One electron on the bare nuclei of C₃H₇N (SMILES C/C=C/N)

The 11 nuclei of C₃H₇N are fixed by this idealized Z-matrix, in bohr and degrees:
C1
C2 C1 2.8
C3 C2 2.55 C1 124
N4 C3 2.6 C2 126 C1 180
H5 C1 2.05 C2 112 C3 0
H6 C1 2.05 C2 110 C3 −120
H7 C1 2.05 C2 110 C3 120
H8 C2 2.05 C1 116 H5 180
H9 C3 2.05 C2 121 C1 0
H10 N4 1.9 C3 114 C2 20
H11 N4 1.9 C3 114 C2 150
One nonrelativistic electron in ℝ³ has H = −½Δ − Σ Zᵢ/rᵢ in atomic units. We enclose the deepest levels of this ion, C₃H₇N³¹⁺.

Bounds are rounded outwards (lower ones down, upper ones up). Percentages come from the printed numbers.

Near a nucleus Z, the other 10 attract by Φ + U₁ + U₂ + …, where the multipole Uₗ has the angular mean square (Mₗrˡ)²/(2l+1), so M₁ is the field. Its 1s level should be near e = −Z²/2 − Φ. Distances are shown rounded, but all sums use them unrounded.
C1: Φ = 6/2.8 + 6/4.73 + 7/7.17 + 3×1/2.05 + 1/4.13 + 1/5.20 + 1/7.70 + 1/8.46 ≈ 6.534, so e ≈ −24.534. The fields, 0.77 from C2, 0.27 from C3, 0.24 from H5, 0.24 from H6 and 6 more, combine to M₁ = 1.00; M₂ = 0.239 and M₃ = 0.210.
C2: Φ = 6/2.8 + 6/2.55 + 7/4.59 + 1/4.04 + 2×1/3.996 + 1/2.05 + 1/4.01 + 1/4.93 + 1/6.10 ≈ 7.873, so e ≈ −25.873. The fields, 0.92 from C3, 0.77 from C1, 0.33 from N4, 0.24 from H8 and 6 more, combine to M₁ = 0.794; M₂ = 0.531 and M₃ = 0.243.
C3: Φ = 6/4.73 + 6/2.55 + 7/2.6 + 1/4.998 + 2×1/6.04 + 1/3.99 + 1/2.05 + 2×1/3.79 ≈ 8.112, so e ≈ −26.112. The fields, 1.0 from N4, 0.92 from C2, 0.27 from C1, 0.24 from H9 and 6 more, combine to M₁ = 0.753; M₂ = 0.612 and M₃ = 0.280.
N4: Φ = 6/7.17 + 6/4.59 + 6/2.6 + 1/7.60 + 2×1/8.33 + 1/5.11 + 1/3.89 + 2×1/1.9 ≈ 6.329, so e ≈ −30.829. The fields, 0.89 from C3, 0.28 from C2, 0.28 from H10, 0.28 from H11 and 6 more, combine to M₁ = 1.19; M₂ = 0.386 and M₃ = 0.234.

Cutting space into disjoint balls and their exterior, with Neumann conditions, lowers every level. For a nucleus alone in a ball of radius d, the slopes of hydrogen's regular s and p solutions at Zd give floors, in units of Z²: N (d = 0.8) has its first two levels above −0.503×49 and −0.181×49; C (d = 0.9) has its first two levels above −0.504×36 and −0.183×36; H (d = 0.6) has no level under −2.557. In C3's ball the others attract by at most Σ Z/(distance − 0.9) ≈ 6/3.83 + 6/1.65 + 7/1.7 + 1/4.10 + 2×1/5.14 + 1/3.09 + 1/1.15 + 2×1/2.89, which rounds up to 11.9. The exterior's potential is harmonic, so it is lowest on some ball's surface. For each ball, here are that attraction, the floors under its first two levels, and the floor under the potential on its surface.
ball | others | first | second | surface
C1 | 9.3 | −27.5 | −15.9 | −16.0
C2 | 11.3 | −29.5 | −17.9 | −18.0
C3 | 11.9 | −30.1 | −18.5 | −18.6
N4 | 8.7 | −33.4 | −17.6 | −17.5
H10 (the worst H) | 10.8 | −13.4 | – | −12.5
So at most 4 levels lie under ρ = −18.6, set by C3's surface, and the ground energy is at least −33.4, against −512 for the united atom.

With that count, Temple's lower bound lies about σ²/(−18.6 − e) under the energy of a trial function with variance σ². A plain 1s has σ² ≈ M₁²/Z² + 9M₂²/2Z⁴ + 45M₃²/Z⁶. The factor 1 + Σ Uₗ(1/(lZ²) + r/((l+1)Z)), over l ≤ L, cancels those multipoles and gains about 9M₁²/4Z⁴ + 15M₂²/2Z⁶ + 525M₃²/8Z⁸.
C1: σ² ≈ 1.00²/36 + 0.239²/288 + 0.210²/1037 ≈ 0.028, and with every remainder bounded it is at most 0.029, costing 0.029/5.93 = 0.0049. Polarizing gains 0.0017 + 9.2×10⁻⁶ + 1.7×10⁻⁶, and leaves σ² ≤ 0.00041, 9.9×10⁻⁵, 4.3×10⁻⁵ for L = 1, 2, 3.
C2: σ² ≈ 0.794²/36 + 0.531²/288 + 0.243²/1037 ≈ 0.019, and with every remainder bounded it is at most 0.019, costing 0.019/7.27 = 0.0026. Polarizing gains 0.0011 + 4.5×10⁻⁵ + 2.3×10⁻⁶, and leaves σ² ≤ 0.0012, 9.9×10⁻⁵, 2.2×10⁻⁵ for L = 1, 2, 3.
C3: σ² ≈ 0.753²/36 + 0.612²/288 + 0.280²/1037 ≈ 0.017, and with every remainder bounded it is at most 0.018, costing 0.018/7.51 = 0.0024. Polarizing gains 0.00098 + 6.0×10⁻⁵ + 3.1×10⁻⁶, and leaves σ² ≤ 0.0015, 0.00013, 2.2×10⁻⁵ for L = 1, 2, 3.
N4: σ² ≈ 1.19²/49 + 0.386²/534 + 0.234²/2614 ≈ 0.029, and with every remainder bounded it is at most 0.030, costing 0.030/12.2 = 0.0025. Polarizing gains 0.0013 + 9.5×10⁻⁶ + 6.2×10⁻⁷, and leaves σ² ≤ 0.00040, 4.7×10⁻⁵, 2.0×10⁻⁵ for L = 1, 2, 3.

Lehmann's method treats the 4 functions together: if (H−λ)(H−ρ) is negative on the span of m of them, m levels lie between λ and ρ. Terms between sites are bounded by Cauchy–Schwarz. This and Ritz's upper bounds take 0.5 s of interval arithmetic. The table has each level's enclosure without polarization, its widths before rounding as L grows, and the best enclosure.
level | near | L=0 | widths at L=1, 2, 3 | best | width/Φ
1 | N4 | [−30.8312, −30.8287] | 3×10⁻⁵, 4×10⁻⁶, 1×10⁻⁶ | [−30.830088, −30.830086] | 3×10⁻⁵%
2 | C3 | [−26.1140, −26.1115] | 0.0002, 2×10⁻⁵, 8×10⁻⁶ | [−26.112650, −26.112641] | 0.0001%
3 | C2 | [−25.8758, −25.8731] | 0.0002, 2×10⁻⁵, 6×10⁻⁶ | [−25.874304, −25.874296] | 0.0001%
4 | C1 | [−24.5393, −24.5343] | 7×10⁻⁵, 2×10⁻⁵, 7×10⁻⁶ | [−24.536152, −24.536143] | 0.0001%

The C levels spread over at least 1.57, from C3 up to C1. To more digits C1's e is in [−24.5343791, −24.5343790], so level 4 lies between 0.00176 and 0.00178 below it. The balls' −33.4 was 8.3% too low.